Weighted Anderson clusters for the spin-1 Heisenberg J₁–J₂ chain with biquadratic exchange

Each site n ∈ ℤ has a spin Sₙ of length 1 (ħ = 1), and

H = Σₙ [Sₙ·Sₙ₊₁ + Sₙ·Sₙ₊₂ + 0.5 [(Sₙ·Sₙ₊₁)² + (Sₙ·Sₙ₊₂)²]].

Bound the ground-state energy per site, e, by sharing each coupling among its copies in a finite cluster, equally and then optimally.

Gaps come from the printed, rounded bounds.

If the translates of K add up to H, then e is at least K's lowest level. All bounds are verified and rounded outwards. On S₁S₂S₃, equal shares give

K = (1/2) [S₁·S₂ + S₂·S₃ + (S₁·S₃)²] + S₁·S₃ + (1/4) [(S₁·S₂)² + (S₂·S₃)²].

The sectors of K begin at −1 for total spin 0 (1 multiplet), 0 for 1 (3), 0.5 for 2 (2) and 3 for 3 (1). So e ≥ −1.

On S₁…S₄, equal shares give

K = (1/3) (S₁·S₂ + S₂·S₃ + S₃·S₄) + (1/2) (S₁·S₃ + S₂·S₄) + (1/6) [(S₁·S₂)² + (S₂·S₃)² + (S₃·S₄)²] + (1/4) [(S₁·S₃)² + (S₂·S₄)²].

The sectors of K begin at −0.120 for total spin 0 (3 multiplets), −0.3452 for 1 (6), 0.282 for 2 (6), 4/3 for 3 (3) and 3 for 4 (1). The lowest is a root of 1296λ⁴ − 2916λ³ + 1368λ² + 363λ − 176. So e ≥ −0.346.

The lowest multiplet has ⟨S₁·S₂⟩ = −0.52, ⟨S₂·S₃⟩ = −0.97 and ⟨S₃·S₄⟩ = −0.52; ⟨(S₁·S₂)²⟩ = 1.26, ⟨(S₂·S₃)²⟩ = 1.05 and ⟨(S₃·S₄)²⟩ = 1.26. To first order, moving part of a positive coupling to a copy with a higher mean raises the level. Optimizing and rounding gives

K = 0.38 S₁·S₂ + 0.24 S₂·S₃ + 0.38 S₃·S₄ + 0.5 S₁·S₃ + 0.5 S₂·S₄ + 0.26 (S₁·S₂)² − 0.02 (S₂·S₃)² + 0.26 (S₃·S₄)² + 0.25 (S₁·S₃)² + 0.25 (S₂·S₄)².

The sectors of K begin at −0.251 for total spin 0, −0.270 for 1, 0.141 for 2, 1.24 for 3 and 3 for 4. So e ≥ −0.270. This cluster's −0.263 in the table below uses the shares before rounding.

Matrix-product states of bond dimension χ give e ≤ 0.301 (χ = 2), 0.100 (χ = 4), 0.043 (χ = 8), 0.021 (χ = 16), 0.012 (χ = 32) and 0.010 (χ = 48). For 6 of the 7 clusters tried, picked by their results, the table has the lower bound with equal shares, that level's total spin, and the bound with optimized shares. A gap is the distance to 0.010 as a fraction of that bound's depth below the infinite-temperature energy of 4/3.

cluster | states | equal shares | total spin | gap | optimized | gap | time
S₁S₂S₃ | 27 | −1 | 0 | 76% | −1 | 76% | 0.03 s
S₁…S₄ | 81 | −0.346 | 1 | 27% | −0.263 | 21% | 0.03 s
S₁…S₅ | 243 | −0.209 | 1 | 17% | −0.169 | 14% | 0.2 s
S₁…S₆ | 729 | −0.306 | 0 | 24% | −0.166 | 13% | 0.5 s
S₁…S₇ | 2187 | −0.169 | 1 | 14% | −0.088 | 7.4% | 1 s
S₁…S₈ | 6561 | −0.132 | 1 | 11% | −0.066 | 5.7% | 9 s

So −0.066 ≤ e ≤ 0.010. The lower bound comes from the row S₁…S₈, by a separate certificate that is not printed. On S₁…S₇ optimizing gains 0.081. With the rest kept equal, reweighting Sₙ·Sₙ₊₁ and Sₙ·Sₙ₊₂ alone recovers 90% of the unrounded gain; (Sₙ·Sₙ₊₁)² and (Sₙ·Sₙ₊₂)² alone, 49% (separate gains need not add up).

On S₁…S₈, the rounded shares below, listed from left to right, prove e ≥ −0.067. This cluster's −0.066 in the table above uses the shares before rounding. At the optimum, some state of the lowest level gives all copies of a term one mean. The means are uncertified.

term | copies' means at equal shares | new shares | common mean at the optimum | trial state
Sₙ·Sₙ₊₁ | −0.90, −0.73, −0.38, −0.74, −0.38, −0.73, −0.90 | 0.04, 0.11, 0.24, 0.22, 0.24, 0.11, 0.04 | −0.662 | −0.660
Sₙ·Sₙ₊₂ | −0.87, −0.60, −0.69, −0.69, −0.60, −0.87 | 0.13, 0.14, 0.23, 0.23, 0.14, 0.13 | −0.673 | −0.609
(Sₙ·Sₙ₊₁)² | 1.16, 1.13, 1.24, 1.20, 1.24, 1.13, 1.16 | 0.03, 0.04, 0.14, 0.08, 0.14, 0.04, 0.03 | 1.208 | 1.205
(Sₙ·Sₙ₊₂)² | 1.19, 1.47, 1.38, 1.38, 1.47, 1.19 | 0.06, 0.08, 0.11, 0.11, 0.08, 0.06 | 1.330 | 1.351

Periodic rings have the uncertified energies per site 0.1389 for 8 sites (above [−0.066, 0.010]), −0.0601 for 9 (inside) and 0.0276 for 10 (above).

With coupling J on (Sₙ·Sₙ₊₁)² and (Sₙ·Sₙ₊₂)², the cluster S₁…S₄ has these rounded best shares. The upper bounds use χ ≤ 16.

J | equal-share bound | shares of Sₙ·Sₙ₊₁ | Sₙ·Sₙ₊₂ | (Sₙ·Sₙ₊₁)² | (Sₙ·Sₙ₊₂)² | e ≥ | e ≤
0.25 | −1.049 | 0.33, 0.34, 0.33 | 0.5, 0.5 | 0.15, −0.05, 0.15 | 0.125, 0.125 | −0.962 | −0.680
0.75 | 0.236 | 0.45, 0.1, 0.45 | 0.5, 0.5 | 0.35, 0.05, 0.35 | 0.375, 0.375 | 0.374 | 0.635
1 | 0.793 | 0.5, 0, 0.5 | 0.5, 0.5 | 0.5, 0, 0.5 | 0.5, 0.5 | 1 | 1.221
1.5 | 1.870 | 0.5, 0, 0.5 | 0.5, 0.5 | 0.7, 0.1, 0.7 | 0.75, 0.75 | 2.085 | 2.349